Bottom of the lowest band, from local energies, in a tetragonal lattice with space group P4₂

A particle in the infinite continuum has H = −∇² + V, where

V = −0.2 C₁ + 0.2 C₂ − 0.4 C₃ + 0.4 C₄
C₁ = cos x + cos y
C₂ = sin 2z
C₃ = cos x cos z − cos y cos z
C₄ = sin x sin y cos z

The coordinates are the phases bᵢ·r of the cell's reciprocal basis, so ∇² = ∂x² + ∂y² + 0.25∂z², with energies in units of ħ²b₁²/2m. Reciprocal vectors G = (h, j, l) have integer entries, and |G|² = h² + j² + 0.25l². Bound the least energy E₀, which is measured from V's mean.

Bounds and percentage ranges are rounded outwards (lower limits down, upper ones up). Percentages come from the printed numbers.

Term by term V ≥ −(0.2×2 + 0.2×1 + 0.4×2 + 0.4×1) = −1.8, and subdividing the cell proves V ≥ v = −0.889. To improve on E₀ ≥ −0.889, write H = (∇ + ∇S)†·(∇ + ∇S) + ε, with S real and periodic. Here ε = V + ∇²S − |∇S|² is the local energy of exp(−S). The first term is nonnegative and annihilates exp(−S), so min ε ≤ E₀ ≤ max ε (Barta).

Build S from C₁, C₂, C₃ and C₄. Each symmetrized wave C below has −∇²C = tC, so its coefficient in ∇Cᵢ·∇Cⱼ is that in CᵢCⱼ times (tᵢ + tⱼ − t)/2.

wave | t | size at most
C₁ | 1 | 2
C₂ | 1 | 1
C₃ | 1.25 | 2
C₄ | 2.25 | 1
C₅ = cos 2z | 1 | 1
C₆ = cos x sin z − cos y sin z | 1.25 | 2
C₇ = cos x cos y | 2 | 1
C₈ = cos x sin 2z + cos y sin 2z | 2 | 2
C₉ = sin x sin y sin z | 2.25 | 1
C₁₀ = cos x cos y cos 2z | 3 | 1
C₁₁ = cos x sin 3z − cos y sin 3z | 3.25 | 2
C₁₂ = cos 2x + cos 2y | 4 | 2
C₁₃ = cos 4z | 4 | 1
C₁₄ = cos 2x cos z − cos 2y cos z | 4.25 | 2
C₁₅ = sin x sin y sin 3z | 4.25 | 1
C₁₆ = cos(2x + y) + cos(x − 2y) | 5 | 2
C₁₇ = cos 2x cos 2z + cos 2y cos 2z | 5 | 2
C₁₈ = cos(2x − y) + cos(x + 2y) | 5 | 2
C₁₉ = cos(2x + y) cos z − cos(x − 2y) cos z | 5.25 | 2
C₂₀ = cos(2x − y) cos z − cos(x + 2y) cos z | 5.25 | 2
C₂₁ = cos(2x + y) cos 2z + cos(x − 2y) cos 2z | 6 | 2
C₂₂ = cos(2x − y) cos 2z + cos(x + 2y) cos 2z | 6 | 2
C₂₃ = cos 2x cos 2y | 8 | 1
C₂₄ = cos 2x cos 2y cos 2z | 9 | 1

C₁² = 1 + 2 C₇ + (1/2) C₁₂, so |∇C₁|² = 1 − (1/2) C₁₂
C₁C₂ = C₈, so ∇C₁·∇C₂ = 0
C₁C₃ = (1/2) C₁₄, so ∇C₁·∇C₃ = −(1/2) C₁₄
C₁C₄ = −(1/4) C₁₉ + (1/4) C₂₀, so ∇C₁·∇C₄ = (1/4) C₁₉ − (1/4) C₂₀
C₂² = 1/2 − (1/2) C₁₃, so |∇C₂|² = 1/2 + (1/2) C₁₃
C₂C₃ = (1/2) C₆ + (1/2) C₁₁, so ∇C₂·∇C₃ = (1/4) C₆ − (1/4) C₁₁
C₂C₄ = (1/2) C₉ + (1/2) C₁₅, so ∇C₂·∇C₄ = (1/4) C₉ − (1/4) C₁₅
C₃² = 1/2 + (1/2) C₅ − C₇ − C₁₀ + (1/4) C₁₂ + (1/4) C₁₇, so |∇C₃|² = 5/8 + (3/8) C₅ − (1/4) C₇ + (1/4) C₁₀ − (3/16) C₁₂ − (5/16) C₁₇
C₃C₄ = −(1/8) C₁₆ + (1/8) C₁₈ − (1/8) C₂₁ + (1/8) C₂₂, so ∇C₃·∇C₄ = (3/32) C₁₆ − (3/32) C₁₈ + (5/32) C₂₁ − (5/32) C₂₂
C₄² = 1/8 + (1/8) C₅ − (1/8) C₁₂ − (1/8) C₁₇ + (1/8) C₂₃ + (1/8) C₂₄, so |∇C₄|² = 9/32 + (7/32) C₅ − (1/32) C₁₂ + (1/32) C₁₇ − (7/32) C₂₃ − (9/32) C₂₄

For S = s₁C₁ + s₂C₂ + s₃C₃ + s₄C₄, ε has mean −s₁² − 0.5 s₂² − 0.625 s₃² − 0.28125 s₄², and its terms include C₁ times −0.2 − s₁, C₂ times 0.2 − s₂, C₃ times −0.4 − 1.25 s₃ and C₄ times 0.4 − 2.25 s₄.

The coefficients −0.2, 0.2, −0.32 and 8/45 would make ∇²S cancel V. Tuned for a term-by-term estimate, S = −0.2 C₁ + 0.12 C₂ − 0.3 C₃ + 0.17 C₄ gives
ε = −0.111578125 + 0.08 C₂ − 0.025 C₃ + 0.0175 C₄ − 0.040071875 C₅ + 0.018 C₆ + 0.0225 C₇ − 0.0102 C₉ − 0.0225 C₁₀ − 0.018 C₁₁ + 0.037778125 C₁₂ − 0.0072 C₁₃ + 0.06 C₁₄ + 0.0102 C₁₅ + 0.0095625 C₁₆ + 0.027221875 C₁₇ − 0.0095625 C₁₈ + 0.017 C₁₉ − 0.017 C₂₀ + 0.0159375 C₂₁ − 0.0159375 C₂₂ + 0.006321875 C₂₃ + 0.008128125 C₂₄.
The waves add up to at most 0.7667 in size, so E₀ ≥ −0.879.

Tuned for the true minimum, S = −0.13 C₁ + 0.15 C₂ − 0.25 C₃ + 0.15 C₄ gives
ε = −0.073540625 − 0.07 C₁ + 0.05 C₂ − 0.0875 C₃ + 0.0625 C₄ − 0.028359375 C₅ + 0.01875 C₆ + 0.015625 C₇ − 0.01125 C₉ − 0.015625 C₁₀ − 0.01875 C₁₁ + 0.020871875 C₁₂ − 0.01125 C₁₃ + 0.0325 C₁₄ + 0.01125 C₁₅ + 0.00703125 C₁₆ + 0.018828125 C₁₇ − 0.00703125 C₁₈ + 0.00975 C₁₉ − 0.00975 C₂₀ + 0.01171875 C₂₁ − 0.01171875 C₂₂ + 0.004921875 C₂₃ + 0.006328125 C₂₄.
At (π/2, π/2, π), ε ≈ −0.244, and subdivision proves −0.264 ≤ ε ≤ 0.20 everywhere.

Since min ε is concave in S, it can be maximized numerically, and then proved by subdivision. The listed waves join S in order of their terms' sizes in the last ε above. The shortfall is measured from the upper end of −0.1281 ≤ E₀ ≤ −0.1280, which Ritz's method and a Schur complement give in 467 fully symmetric functions (the ground state is positive, so it has that symmetry).

waves in S | rounded coefficients of C₁, C₂, C₃, C₄ | E₀ ≥ | relative shortfall | time
C₁, C₂, C₃ and C₄ | −0.13, 0.15, −0.25, 0.15 | −0.262 | 105% | 0.2 s
+ C₁₂, C₁₄ | −0.14, 0.16, −0.26, 0.15 | −0.245 | 91% | 0.2 s
+ C₆, C₁₁, C₁₇ | −0.15, 0.16, −0.27, 0.15 | −0.231 | 80% | 0.4 s
+ C₅, C₁₉, C₂₀, C₂₁, C₂₂ | −0.17, 0.18, −0.29, 0.17 | −0.181 | 41% | 1.3 s
+ C₇, C₈, C₉, C₁₀, C₁₃, C₁₅, C₁₆, C₁₈, C₂₃, C₂₄ | −0.17, 0.19, −0.30, 0.17 | −0.153 | 20% | 0.96 s
+ 24 more from the previous row's ε | −0.18, 0.19, −0.31, 0.18 | −0.142 | 11% | 1.8 s

Add one wave to C₁, C₂, C₃ and C₄ and optimize again, for six of the 20 others. C₅ with a rounded coefficient of −0.021 gives E₀ ≥ −0.240 (removing 16% of the shortfall), C₁₂ with 0.0045 gives −0.250 (9.0%) and C₁₇ with 0.0050 gives −0.251 (8.2%). C₆, C₁₁ and C₁₄ each remove little or nothing.

Second-order perturbation theory gives −0.2²×1/1 − 0.2²×(1/2)/1 − 0.4²×(1/2)/1.25 − 0.4²×(1/8)/2.25 ≈ −0.1329, which is provably too low, by 3.7% to 3.9% of |E₀|.